Order of two Bloch levels at Γ in a body-centred tetragonal lattice with space group I422

A particle in the infinite continuum has H = −∇² + V, with

V = 0.3 C₁ + 0.5 C₂
C₁ = cos x cos 3z + cos y cos 3z
C₂ = sin 2x sin y sin z − sin x sin 2y sin z

The coordinates are the phases bᵢ·r of the conventional cell's reciprocal basis, so ∇² = ∂x² + ∂y² + 0.25∂z², with energies in units of ħ²b₁²/2m. Reciprocal vectors G = (h, j, l) have integer entries with h + j + l even, and |G|² = h² + j² + 0.25l².

At Bloch vector k = (0, 0, 0), sector A is even under (x, y, z) → (−y, −x, −z), and odd under (−y, x, z). Sector B is even under (−x, y, −z), and odd under (y, x, −z). Bound their lowest levels, E_A and E_B, and Δ = E_B − E_A.

Bounds are rounded outwards (lower ones down, upper ones up). Percentages, and bounds on Δ for this V, come from the printed numbers.

Term by term V ≥ −(0.3×2 + 0.5×2) = −1.6, and subdividing the cell proves V ≥ v = −0.77.

Sector A has symmetrized waves of kinetic energy 1.25, 2, 3, …, of which 13 are needed.

function | kinetic energy t | mean square
f₁ = cos x sin z − cos y sin z | 1.25 | 1/2
f₂ = sin x sin y | 2 | 1/4
f₃ = sin x sin y cos 2z | 3 | 1/8
f₄ = cos 2x sin 2z − cos 2y sin 2z | 5 | 1/2
f₅ = cos 2x cos y sin z − cos x cos 2y sin z | 5.25 | 1/4
f₆ = sin 2x sin y cos 3z + sin x sin 2y cos 3z | 7.25 | 1/4
f₇ = sin 2x sin 2y | 8 | 1/4
f₈ = cos 2x sin 4z − cos 2y sin 4z | 8 | 1/2
f₉ = sin 2x sin 2y cos 2z | 9 | 1/8
f₁₀ = cos 3x sin z − cos 3y sin z | 9.25 | 1/2
f₁₁ = sin 3x sin y + sin x sin 3y | 10 | 1/2
f₁₂ = sin 3x sin y cos 2z + sin x sin 3y cos 2z | 11 | 1/4
f₁₃ = cos 3x cos 2y sin z − cos 2x cos 3y sin z | 13.25 | 1/4

C₁f₁ = −(1/4) f₄ + (1/4) f₈
C₂f₁ = (1/2) f₂ − (1/2) f₃ − (1/2) f₇ + (1/2) f₉ + (1/4) f₁₁ − (1/4) f₁₂
Vf₁ = 0.25 f₂ − 0.25 f₃ − 0.075 f₄ − 0.25 f₇ + 0.075 f₈ + 0.25 f₉ + 0.125 f₁₁ − 0.125 f₁₂
C₁f₂ = (1/2) f₆
C₂f₂ = (1/4) f₁ + (1/4) f₅ − (1/4) f₁₀ + (1/4) f₁₃
Vf₂ = 0.125 f₁ + 0.125 f₅ + 0.15 f₆ − 0.125 f₁₀ + 0.125 f₁₃

So f₁ has energy θ = 1.25, and squared couplings (after normalization) w₂ = 0.25²/2 = 0.03125, w₃ = 0.25²/4 = 0.015625, w₄ = 0.075² = 0.005625, w₇ = 0.25²/2 = 0.03125, w₈ = 0.075² = 0.005625, w₉ = 0.25²/4 = 0.015625, w₁₁ = 0.125² = 0.015625 and w₁₂ = 0.125²/2 = 0.0078125. Orthogonal to f₁ and f₂, H ≥ t + v ≥ 3 − 0.77 = 2.23. So E = 1.183 is a lower bound if the Schur complement of H − E on f₁ and f₂ is nonnegative. Each other function lowers that by at most the product of its couplings over t + v − E, which leaves 1/2 × [[a, b], [b, c]], with
a = 0.067 − 0.015625/1.047 − 0.005625/3.047 − 0.036875/6.047 − 0.015625/7.047 − 0.015625/8.047 − 0.0078125/9.047 ≥ 0.0391
c = 0.4085 − 0.0078125/3.297 − 0.01125/5.297 − 0.015625/7.297 − 0.0078125/11.297 ≥ 0.4011
b = 0.125
As a > 0 and ac ≥ b², E_A ≥ 1.183. From above, f₁ + u f₂ has energy (1.25 + 0.25 u + u²)/(1 + 0.5 u²), and u = −0.32 gives E_A ≤ 1.211.

Sector B starts at t = 1.25, 3, 3.25, …, of which 15 are needed.

function | t | mean square
g₁ = cos x cos z − cos y cos z | 1.25 | 1/2
g₂ = sin x sin y sin 2z | 3 | 1/8
g₃ = cos x cos 3z − cos y cos 3z | 3.25 | 1/2
g₄ = cos 2x cos 2z − cos 2y cos 2z | 5 | 1/2
g₅ = cos 2x cos y cos z − cos x cos 2y cos z | 5.25 | 1/4
g₆ = sin 2x sin y sin z + sin x sin 2y sin z | 5.25 | 1/4
g₇ = cos 2x cos y cos 3z − cos x cos 2y cos 3z | 7.25 | 1/4
g₈ = cos 2x cos 4z − cos 2y cos 4z | 8 | 1/2
g₉ = sin 2x sin 2y sin 2z | 9 | 1/8
g₁₀ = cos 3x cos z − cos 3y cos z | 9.25 | 1/2
g₁₁ = sin 3x sin y sin 2z + sin x sin 3y sin 2z | 11 | 1/4
g₁₂ = cos 3x cos 3z − cos 3y cos 3z | 11.25 | 1/2
g₁₃ = sin 2x sin y sin 5z + sin x sin 2y sin 5z | 11.25 | 1/4
g₁₄ = cos 3x cos 2y cos z − cos 2x cos 3y cos z | 13.25 | 1/4
g₁₅ = cos 3x cos 2y cos 3z − cos 2x cos 3y cos 3z | 15.25 | 1/4

C₁g₁ = (1/4) g₄ + (1/4) g₈
C₂g₁ = (1/2) g₂ − (1/2) g₉ + (1/4) g₁₁
Vg₁ = 0.25 g₂ + 0.075 g₄ + 0.075 g₈ − 0.25 g₉ + 0.125 g₁₁
C₁g₂ = −(1/4) g₆ + (1/4) g₁₃
C₂g₂ = (1/8) g₁ − (1/8) g₃ + (1/8) g₅ − (1/8) g₇ − (1/8) g₁₀ + (1/8) g₁₂ + (1/8) g₁₄ − (1/8) g₁₅
Vg₂ = 0.0625 g₁ − 0.0625 g₃ + 0.0625 g₅ − 0.075 g₆ − 0.0625 g₇ − 0.0625 g₁₀ + 0.0625 g₁₂ + 0.075 g₁₃ + 0.0625 g₁₄ − 0.0625 g₁₅

Here θ = 1.25, and w₂ = 0.25²/4 = 0.015625, w₄ = 0.075² = 0.005625, w₈ = 0.075² = 0.005625, w₉ = 0.25²/4 = 0.015625 and w₁₁ = 0.125²/2 = 0.0078125. Keeping g₁ and g₂, with E = 1.235 below 3.25 − 0.77:
a = 0.015 − 0.005625/2.995 − 0.005625/5.995 − 0.015625/6.995 − 0.0078125/8.995 ≥ 0.00908
c = 0.44125 − (1/256)/1.245 − (61/12800)/3.245 − (1/512)/5.245 − (1/256)/7.245 − (43/6400)/9.245 − (1/512)/11.245 − (1/512)/13.245 ≥ 0.43468
b = 0.0625
As a > 0 and ac ≥ b², E_B ≥ 1.235. From above, g₁ + u g₂ has energy (1.25 + 0.125 u + 0.75 u²)/(1 + 0.25 u²), and u = −0.14 gives E_B ≤ 1.2412.

So far 0.024 ≤ Δ ≤ 0.0582, which already puts A lower. Now let P project on a sector's n functions of least kinetic energy, listed above or not. Ritz's upper bound ignores the rest. Schur's lower bound keeps the couplings to them, but lowers V to −0.77 among them. Aronszajn's lowers W = V + 0.77 ≥ 0 to WP(PWP)⁻¹PW, and also bounds the second level, which Temple's inequality needs.

sector | n | Ritz (upper) | Schur | Aronszajn | Temple | (upper − best lower)/splitting | time
A | 1 | 1.25 | 1.05 | 1.07 | 0.47 | 395% | 4 ms
A | 3 | 1.203 | 1.188 | 1.189 | 1.100 | 31% | 3 ms
A | 7 | 1.201 | 1.189 | 1.189 | 1.107 | 26% | 3 ms
A | 16 | 1.19113 | 1.19017 | 1.19018 | 1.18048 | 2.1% | 5 ms
A | 38 | 1.1902563 | 1.1902517 | 1.1902517 | 1.1901434 | 0.010% | 7 ms
A | 86 | 1.19025192 | 1.19025189 | 1.19025189 | 1.19025121 | 6.6×10⁻⁵% | 19 ms
B | 1 | 1.250 | 1.228 | 1.229 | 1.200 | 46% | 4 ms
B | 3 | 1.2411 | 1.2350 | 1.2351 | 1.2202 | 13% | 4 ms
B | 7 | 1.2396 | 1.2354 | 1.2355 | 1.2221 | 9.0% | 4 ms
B | 18 | 1.235880 | 1.235851 | 1.235851 | 1.235706 | 0.064% | 5 ms
B | 42 | 1.2358541 | 1.2358529 | 1.2358529 | 1.2358407 | 0.0026% | 8 ms
B | 93 | 1.23585301 | 1.23585300 | 1.23585300 | 1.23585299 | 2.2×10⁻⁵% | 20 ms

Hence 0.04560108 ≤ Δ ≤ 0.04560112, and A is lower. Among all the levels at this k (uncertified), E_A is band 4 and E_B is band 9.

First-order perturbation theory gives Δ = 0, missing the splitting. Second order gives 1.25 − 0.03125/0.75 − 0.015625/1.75 − 0.005625/3.75 − 0.036875/6.75 − 0.015625/7.75 − 0.015625/8.75 − 0.0078125/9.75 ≈ 1.187839 for A, which is provably too low, by about 5.3% of |Δ|. For B it gives 1.25 − 0.015625/1.75 − 0.005625/3.75 − 0.005625/6.75 − 0.015625/7.75 − 0.0078125/9.75 ≈ 1.235921, which is provably too high, by about 0.15% of |Δ|.

With λV in place of V, the two unrounded second-order sums predict Δ ≈ 0.04808 λ².

λ | predicted | certified Δ
−1 | 0.0481 | [0.0456, 0.0457]
0.25 | 0.00301 | [0.00299, 0.00300]
0.5 | 0.0120 | [0.0118, 0.0119]
1 | 0.0481 | [0.0456, 0.0457]
2 | 0.192 | [0.161, 0.162]
4 | 0.769 | [0.476, 0.477]